Quantum bond vibrations in a C₂₈H₁₆²⁺ skeleton with seven six-membered rings

In a Su–Schrieffer–Heeger model without Coulomb terms, 26 π electrons in all, each of spin ½, move on 28 carbon atoms, bonded along 1–2–3–4–5–6–7–8–9–10–11–12–13–14–1, 3–12, 4–28–27–26–25–5, 6–11, 7–23–24–25, 8–18–19–20–21–22–17–18, 9–15–16–17. The one-electron matrix h has −t on each of the 34 bonds, and each t is the coordinate of its own untruncated oscillator, with the potential (t − 1)²/κ and the quantum ω. In units of an unstrained bond's hopping, κ = 0.6 and ω = 0.2. Enclose the ground energy E, counted from the free oscillators' zero-point energy.

Bounds are rounded outwards (lower ones down, upper ones up), and both terms of a bond's energy are rounded so as to lower it. The tables' gaps come from the printed numbers.

At t = 1, det(x + h) = (x − 1)²(x + 1)²(x² − 2)(x²² − 30x²⁰ + 384x¹⁸ − 2752x¹⁶ + 12182x¹⁴ − 34664x¹² + 63982x¹⁰ − 75524x⁸ + 54884x⁶ − 22910x⁴ + 4858x² − 392). The occupied Hückel levels are −2.638, −2.368, −2.093, −1.972, −1.644, −1.538, −1.414, −1.303, −1.105, −1.000, −1.000, −0.783, −0.601, which before rounding give −38.921. A Lewis structure that doubles 1–14, 2–3, 4–28, 5–25, 6–11, 7–8, 9–10, 12–13, 15–16, 17–22, 18–19, 20–21, 23–24, at t = 1.6, gives E ≤ −13·2.6 = −33.8.

At any geometry the electrons' energy is at least −tr|X| − 2μ, with X = h − μ, and tr|X| ≤ tr(A + XA⁻¹X)/2 for every matrix A > 0. That is quadratic in the t's, so H lies above a set of softened harmonic oscillators. For μ = 0 and a diagonal A, each atom adds −A/2. A bond gains −ct², with c the mean of 1/A on its two atoms, and its ground energy is −c/(1 − κc) + (ω/2)(√(1 − κc) − 1).
A = 2.2, as in McClelland's bound, gives E ≥ −28·1.1 − 34(0.625 + 0.0148) = −52.5532. Better, take A = 2 on the 16 atoms with two bonds and 2.4 on the twelve atoms with three bonds:
ten bonds of type 2–2: c = 1/2, 1 − κc = 7/10, energy −0.7143 − 0.0164
twelve bonds of type 2–3: c = 11/24, 1 − κc = 29/40, energy −0.6322 − 0.0149
twelve bonds of type 3–3: c = 5/12, 1 − κc = 3/4, energy −0.5556 − 0.0134
So E ≥ −(16·2 + 12·2.4)/2 − 10·0.7307 − 12·0.6471 − 12·0.569 = −52.3002.

From above, relaxing the bonds to t = 1 + κp, with p the bond order, moves the levels to −3.48, −3.16, −2.82, −2.65, −2.25, −2.09, −1.89, −1.79, −1.49, −1.37, −1.32, −1.09, −0.89, at an elastic cost of 6.848. From the unrounded levels, that determinant gives E ≤ −45.750, and mixing in states with one phonon and one electron–hole pair gives E ≤ −45.953 (60 ms). The unrounded levels' HOMO–LUMO gap goes from 0.153 to 0.325. The tables give upper minus lower bound relative to the upper bound's gain over Hückel, here 7.032. The choice A = |X|, with μ at the Fermi level, makes the inequality exact at one geometry. At the relaxed one its diagonal is 1.85, 1.81, 2.09, 2.09, 2.09, 2.08, 2.10, 2.02, 2.15, 1.68, 2.09, 2.10, 1.81, 1.85, 1.79, 1.81, 2.13, 2.11, 1.80, 1.85, 1.85, 1.80, 1.80, 1.76, 2.15, 1.74, 1.88, 1.76. The first two rows are worked above, and the last bound is a separate certificate with a full matrix A.
A | E ≥ | gap
a number | −52.5532 | 94%
by number of bonds | −52.3002 | 90%
|X| with every t ≈ 1.34 | no bound: the oscillators are unstable | undefined
|X| at the relaxed geometry | no bound: the oscillators are unstable | undefined
optimized (50 ms) | −46.835 | 13%

The optimized A leaves frequencies of 0.59 to 0.85 times ω. Against the determinant it loses 1.085, 15% of that in the potential's minimum and 85% in zero-point energy, while the phonon admixture gains 0.203. Uncertified:
bonds | Hückel p | relaxed t | mean t in the lower bound
1–2, 13–14 | 0.71 | 1.44 | 1.41
1–14, 20–21 | 0.59 | 1.34 | 1.36
2–3 | 0.57 | 1.34 | 1.34
3–4, 11–12 | 0.50 | 1.30 | 1.27
3–12 | 0.49 | 1.30 | 1.31
4–5 | 0.55 | 1.34 | 1.31
4–28 | 0.51 | 1.30 | 1.33
5–6 | 0.51 | 1.30 | 1.31
5–25 | 0.53 | 1.31 | 1.31
6–7 | 0.50 | 1.30 | 1.30
6–11 | 0.55 | 1.34 | 1.30
7–8 | 0.42 | 1.23 | 1.28
7–23 | 0.63 | 1.39 | 1.34
8–9 | 0.55 | 1.33 | 1.30
8–18 | 0.54 | 1.33 | 1.30
9–10 | 0.58 | 1.36 | 1.34
9–15 | 0.50 | 1.28 | 1.30
10–11 | 0.50 | 1.29 | 1.34
12–13 | 0.57 | 1.33 | 1.34
15–16 | 0.74 | 1.47 | 1.43
16–17 | 0.53 | 1.30 | 1.30
17–18 | 0.49 | 1.30 | 1.30
17–22 | 0.57 | 1.34 | 1.33
18–19 | 0.55 | 1.32 | 1.33
19–20 | 0.72 | 1.45 | 1.41
21–22 | 0.71 | 1.43 | 1.41
23–24 | 0.61 | 1.36 | 1.41
24–25 | 0.57 | 1.35 | 1.32
25–26 | 0.52 | 1.30 | 1.32
26–27 | 0.65 | 1.40 | 1.39
27–28 | 0.68 | 1.41 | 1.39

one change | range of relaxed t | E ≥, relaxed A | E ≥, optimized A | E ≤ | gap
ω = 0.03 | as above | unstable | −45.952 | −45.786 | 2.4%
ω = 0.3 | as above | unstable | −47.277 | −46.035 | 17%
ω = 0.5 | as above | unstable | −48.082 | −46.176 | 26%
ω = 1 | as above | unstable | −49.871 | −46.450 | 45%
κ = 0.1 | 1.04 to 1.07 | −40.339 | −40.304 | −40.101 | 17%
κ = 0.2 | 1.08 to 1.15 | −41.735 | −41.642 | −41.277 | 15%
κ = 0.3 | 1.12 to 1.23 | −43.114 | −42.959 | −42.450 | 14%
κ = 1.2 | 1.42 to 1.98 | unstable | −54.437 | −52.934 | 11%
κ = 1.5 | 1.51 to 2.25 | unstable | −58.211 | −56.423 | 10%